Diamagnetism and the Landau bound combined

(a) A particle in the plane has H = Π² + V, where Π = p − A and ħ = 2m = 1. The field curl A is B = 2r² + 2, and V = 3r². Enclose its lowest energy E₀ over all angular momenta.
(b) As in (a), with B = 2r² + 4.
(c) As in (a), with B = 2r² + 8.

Bounds are rounded outwards (lower ones down, upper ones up). Gaps and percentages come from the rounded numbers as printed.

(a) As [Π₁, Π₂] = iB, Π² − B is a square. By the diamagnetic inequality also Π² ≥ div W − W² for any radial field W, with div W = W′ + W/r. Mixing them in shares θ and 1 − θ gives H ≥ U = V + θB + (1 − θ)(div W − W²).

θ = 1 has U = 5r² + 2, and so E₀ ≥ 2.

θ = 0 with W = 17r/10 has
  U = 3r² + (17/5 − 289r²/100) = 11r²/100 + 17/5
  U − 17/5 = 11r²/100 ≥ 0
so E₀ ≥ 17/5 = 3.4.

θ = 1/2 with W = 14r/5 has
  U = 3r² + (1/2)(2r² + 2) + (1/2)(28/5 − 196r²/25) = 2r²/25 + 19/5
  U − 19/5 = 2r²/25 ≥ 0
so E₀ ≥ 19/5 = 3.8.

Upper bound. Take A azimuthal, of size r³/2 + r. Radial states see the potential r⁶/4 + r⁴ + 4r². The state ψ = e^(−ar²/2) has ⟨rⁿ⁺²⟩/⟨rⁿ⟩ = (n + 2)/(2a), and kinetic energy a. So ⟨H⟩ = a + 3/(2a³) + 2/a² + 4/a, which has a minimum near a = 2.51, and a = 5/2 gives E₀ ≤ 5/2 + 12/125 + 8/25 + 8/5 = 1129/250 = 4.516.

So 3.800 ≤ E₀ ≤ 4.516, a gap of 22% of ⟨Π²⟩ (3.29). Numerically (uncertified) E₀ ≈ 4.5020. On the same scale the lower bounds 2.000, 3.400 and 3.800 miss it by 76%, 33% and 21%, and the upper by 0.43%.

(b) θ = 1 has U = 5r² + 4, and so E₀ ≥ 4.

θ = 0 with W = 5r/3 has
  U = 3r² + (10/3 − 25r²/9) = 2r²/9 + 10/3
  U − 10/3 = 2r²/9 ≥ 0
so E₀ ≥ 10/3 > 3.333.

θ = 3/4 with W = 21r/5 has
  U = 3r² + (3/4)(2r² + 4) + (1/4)(42/5 − 441r²/25) = 9r²/100 + 51/10
  U − 51/10 = 9r²/100 ≥ 0
so E₀ ≥ 51/10 = 5.1.

Upper bound. Take A azimuthal, of size r³/2 + 2r. Radial states see the potential r⁶/4 + 2r⁴ + 7r². The state ψ = e^(−ar²/2) has ⟨rⁿ⁺²⟩/⟨rⁿ⟩ = (n + 2)/(2a), and kinetic energy a. So ⟨H⟩ = a + 3/(2a³) + 4/a² + 7/a, which has a minimum near a = 3.16, and a = 3 gives E₀ ≤ 3 + 1/18 + 4/9 + 7/3 = 35/6 < 5.834.

So 5.100 ≤ E₀ ≤ 5.834, a gap of 15% of ⟨Π²⟩ (4.86). Numerically (uncertified) E₀ ≈ 5.8136. On the same scale the lower bounds 4.000, 3.333 and 5.100 miss it by 37%, 51% and 15%, and the upper by 0.42%.

(c) θ = 1 has U = 5r² + 8, and so E₀ ≥ 8.

θ = 0 with W = 3r/2 has
  U = 3r² + (3 − 9r²/4) = 3r²/4 + 3
  U − 3 = 3r²/4 ≥ 0
so E₀ ≥ 3.

θ = 9/10 with W = 20r/3 has
  U = 3r² + (9/10)(2r² + 8) + (1/10)(40/3 − 400r²/9) = 16r²/45 + 128/15
  U − 128/15 = 16r²/45 ≥ 0
so E₀ ≥ 128/15 > 8.533.

Upper bound. Take A azimuthal, of size r³/2 + 4r. Radial states see the potential r⁶/4 + 4r⁴ + 19r². The state ψ = e^(−ar²/2) has ⟨rⁿ⁺²⟩/⟨rⁿ⟩ = (n + 2)/(2a), and kinetic energy a. So ⟨H⟩ = a + 3/(2a³) + 8/a² + 19/a, which has a minimum near a = 4.75, and a = 5 gives E₀ ≤ 5 + 3/250 + 8/25 + 19/5 = 2283/250 = 9.132.

So 8.533 ≤ E₀ ≤ 9.132, a gap of 7.1% of ⟨Π²⟩ (8.48). Numerically (uncertified) E₀ ≈ 9.1148. On the same scale the lower bounds 8.000, 3.000 and 8.533 miss it by 13%, 72% and 6.9%, and the upper by 0.20%.